The magnetization curve of the spin-(1, ½) Heisenberg ladder with unequal legs

Each cell n ∈ ℤ has spins aₙ and bₙ of lengths 1 and ½ (ħ = 1), and

H = H₀ − h Sᶻ_total, with H₀ = Σₙ [−aₙ·aₙ₊₁ + 2 bₙ·bₙ₊₁ + aₙ·bₙ].

Bound M, the ground state's Sᶻ per cell, for h ≥ 0.

Bounds on energies, M and h are rounded outwards (lower ones down, upper ones up). Widths come from the printed bounds.

Let e(h) be the ground-state energy per cell. At h = 3.6, the translates of

K = −a₂·a₃ + b₁·b₂ + b₂·b₃ + 0.5 a₂·b₂ + 0.5 a₃·b₃ − 1.8 aᶻ₂ − 1.8 aᶻ₃ − 0.5 bᶻ₁ − 2.1 bᶻ₂ − bᶻ₃

add up to H. The lowest sectors of K begin at −3.970 for total Sᶻ = ½ (18 states), −5.716 for 3/2 (12), −5.889 for 5/2 (5) and −5.4 for 7/2 (1). So e(3.6) ≥ −5.889.

Below, L ≤ e comes in the same way from clusters of up to nine spins, with optimized weights. These are separate certificates, which are not printed, and L(3.6) = −5.763 improves on the bound from K. A matrix-product state with ⟨H₀⟩ ≤ ε and magnetization m (both rounded safely) gives e ≤ U = ε − hm, rounded up. Reversing all spins shows that M ≥ 0 for h > 0. A ground state at h is a trial state at h′, so (h′ − h)M ≤ U(h) − L(h′), and the best h′ on each side gives the last column. A cluster certificate proves M = 1.5 for h > 5.059.

h | ε | m | U | L | proved M
0 | −1.9802 | 0.7556 | −1.9802 | −2.042 | within ±1.00
0.4 | −1.973 | 0.9443 | −2.3507 | −2.405 | 0.77 to 1.03
0.8 | −1.955 | 0.9745 | −2.7346 | −2.786 | 0.86 to 1.06
1.2 | −1.9298 | 1 | −3.1298 | −3.18 | 0.90 to 1.09
1.6 | −1.8951 | 1.0247 | −3.5346 | −3.585 | 0.94 to 1.12
2 | −1.8483 | 1.0507 | −3.9497 | −4.004 | 0.96 to 1.14
2.4 | −1.7876 | 1.0783 | −4.3755 | −4.435 | 0.99 to 1.16
2.8 | −1.7105 | 1.1079 | −4.8126 | −4.875 | 1.02 to 1.19
3.2 | −1.6131 | 1.1403 | −5.262 | −5.314 | 1.04 to 1.22
3.6 | −1.4889 | 1.1768 | −5.7253 | −5.763 | 1.07 to 1.26
4 | −1.3265 | 1.2195 | −6.2045 | −6.234 | 1.11 to 1.31
4.4 | −1.1015 | 1.2729 | −6.7022 | −6.733 | 1.17 to 1.38
4.8 | −0.7327 | 1.3527 | −7.2256 | −7.252 | 1.23 to 1.44
5.2 | 0 | 1.5 | −7.8 | −7.8 | 1.5

The trial magnetization rises at every step of this grid until it saturates.

At h = 2.4, the rows 1.2 and 3.6 give (−3.18 + 4.3755)/1.2 ≤ M ≤ (−4.3755 + 5.763)/1.2. That interval depends on the cluster (a run of sites in the order a₁, b₁, a₂, …) as follows. The row b₁…b₃ beats the −5.889 of K on the same cluster, because K has simple weights in place of the optimal ones.

best of up to three clusters of each length, by the sum of both L | L(1.2) | L(3.6) | M(2.4) | width, as a part of saturation | time
a₁…b₂ | −3.73 | −6.13 | 0.53 to 1.47 | 63% | 0.05 s
b₁…b₃ | −3.249 | −5.888 | 0.93 to 1.27 | 23% | 0.09 s
a₁…b₃ | −3.245 | −5.887 | 0.94 to 1.26 | 21% | 0.1 s
b₁…b₄ | −3.244 | −5.781 | 0.94 to 1.18 | 16% | 0.2 s
a₁…b₄ | −3.24 | −5.781 | 0.94 to 1.18 | 16% | 0.4 s
first table (up to 9 spins) | −3.18 | −5.763 | 0.99 to 1.16 | 11% | 2 s

The rounded table can't prove an exactly flat plateau, but it limits how wide one can be. A state of magnetization M has ⟨H₀⟩ ≥ L + hM for every row of the first table. To be a ground state it must lie at or below every trial energy, which is possible only between the fields listed here for chosen values of M.

M | ⟨H₀⟩ ≥ | lowest h | highest h
0 | −2.042 | 0 | (−1.973 + 2.042)/0.9443 ≤ 0.08
1/2 | −2.042 | 0 | (−1.973 + 2.042)/(0.9443 − 0.5) ≤ 0.16
1 | −1.98 | (−1.98 + 1.9802)/(1 − 0.7556) ≥ 0.0008 | (−1.7876 + 1.98)/(1.0783 − 1) ≤ 2.46